The mixture A₂₀B₁₀ in a one-dimensional trap, with contact forces

20 bosons A of mass 1 and ten bosons B of mass 6 move in ℝ, each with p²/2m + ½mx² (ħ = ω = 1). A pair at distance r has V = 0.2δ(r) for AA, V = −0.2δ(r) for AB and V = −0.1δ(r) for BB. E is the ground-state energy.

Bounds, including those on the pairs' levels, are rounded outwards (lower ones down, upper ones up). The gap and percentages come from the printed numbers.

The total mass is 20 + 60 = 80. Post's identity makes H − 1/2 a sum of pair terms ½wp² + ½kr² + V, with k = mm′/80 and w = (m + m′)²/(80mm′). For gδ(r) the lowest level is η√(wk), where 2Γ(¾ − η/2)/Γ(¼ − η/2) = −γ and γ = g/(w³k)^¼.
pair | number | k | w | √(wk) | γ | η | level ≥
AA | 190 | 1/80 | 1/20 | 0.02500 | 5.657 | 1.3172 | 0.0329
AB | 200 | 3/40 | 49/480 | 0.08750 | −2.11616 | −2.1869 | −0.1914
BB | 45 | 9/20 | 1/20 | 0.1500 | −1.1547 | −0.5339 | −0.0801
So E ≥ 0.5 + 190 × 0.0329 − 200 × 0.1914 − 45 × 0.0801 = −35.1335.

The internal kinetic energy of A₂₀ and B₁₀ can be reshared, since any normalized mix of pᵢ − P/N, pⱼ − P′/N′ and two species' relative momentum is conjugate to r, with P and P′ their total momenta. A share s from N bosons of total mass M gives like pairs w = 4s/M, and n unlike pairs √w = Σ√(s(N − 1)²/Mn) + √((M + M′)²/80MM′n). A gives 0.053 (was 1/4) to AA and 0.947 (was 3/4) to AB; B gives 0.414 (was 1/4) to AB and 0.586 (was 3/4) to BB (30 ms to optimize).
pair | w, rounded down | √(wk) | γ | η | level ≥
AA | 0.053 × 1/5 ≥ 0.010600 | 0.01151 | 18.106 | 1.4390 | 0.0165
AB | [√(0.947 × 361/4000) + √(0.414 × 27/4000) + √(1/3000)]² ≥ 0.13210 | 0.09954 | −1.7442 | −1.4484 | −0.1442
BB | 0.586 × 1/15 ≥ 0.039066 | 0.13259 | −1.389465 | −0.86198 | −0.1143
Now E ≥ 0.5 + 190 × 0.0165 − 200 × 0.1442 − 45 × 0.1143 = −30.3485.

From above take exp(−½Σar²), with a = −0.0193 for AA, 0.167 for AB and 1.07 for BB. A pair has ⟨r²⟩ = (1/2)R and ⟨δ⟩ = 1/√(πR), where R is its resistance in a network of conductances a. Modes within A have stiffness −20 × 0.0193 + 10 × 0.167 = 1.284 and within B have stiffness 20 × 0.167 + 10 × 1.07 = 14.04. Energies are rounded up.
pair | R | (1/4)a(1/m + 1/m′) | (1/4)kR | ⟨V⟩ | all such pairs
AA | 2/1.284 ≈ 1.558 | −0.0096 | 0.0049 | 0.0905 | 16.3020
AB | (19/20)/1.284 + (9/10)/14.04 + 1/33.40 ≈ 0.8339 | 0.0488 | 0.0157 | −0.1235 | −11.8000
BB | 2/14.04 ≈ 0.1425 | 0.0892 | 0.0161 | −0.1494 | −1.9845
With the centre of mass, E ≤ 3.0175.

So −30.3485 ≤ E ≤ 3.0175. The gap 33.3660 is 69% of the trial state's Σ|⟨V⟩| = 48.6, and resharing closed 13% of Post's. Gaussians of the unrounded widths overshoot the reshared levels by totals of 15.3143 for AA, 15.2004 for AB and 2.2302 for BB, leaving 0.6211 for the trial state's extra kinetic energy and rounding. Attraction wins, as E is below the free 15. Without the trap this state has internal energy −2.278 or less, so some of the atoms bind by themselves.

Changing only AB gives:
V for AB | A's share to AB | Post | reshared | upper
0.2δ(r) | 0.65 | 22.366 | 22.966 | 37.864
−0.1δ(r) | 0.82 | −4.074 | −3.895 | 13.873
−0.4δ(r) | 0.993 | −153.354 | −115.821 | −31.475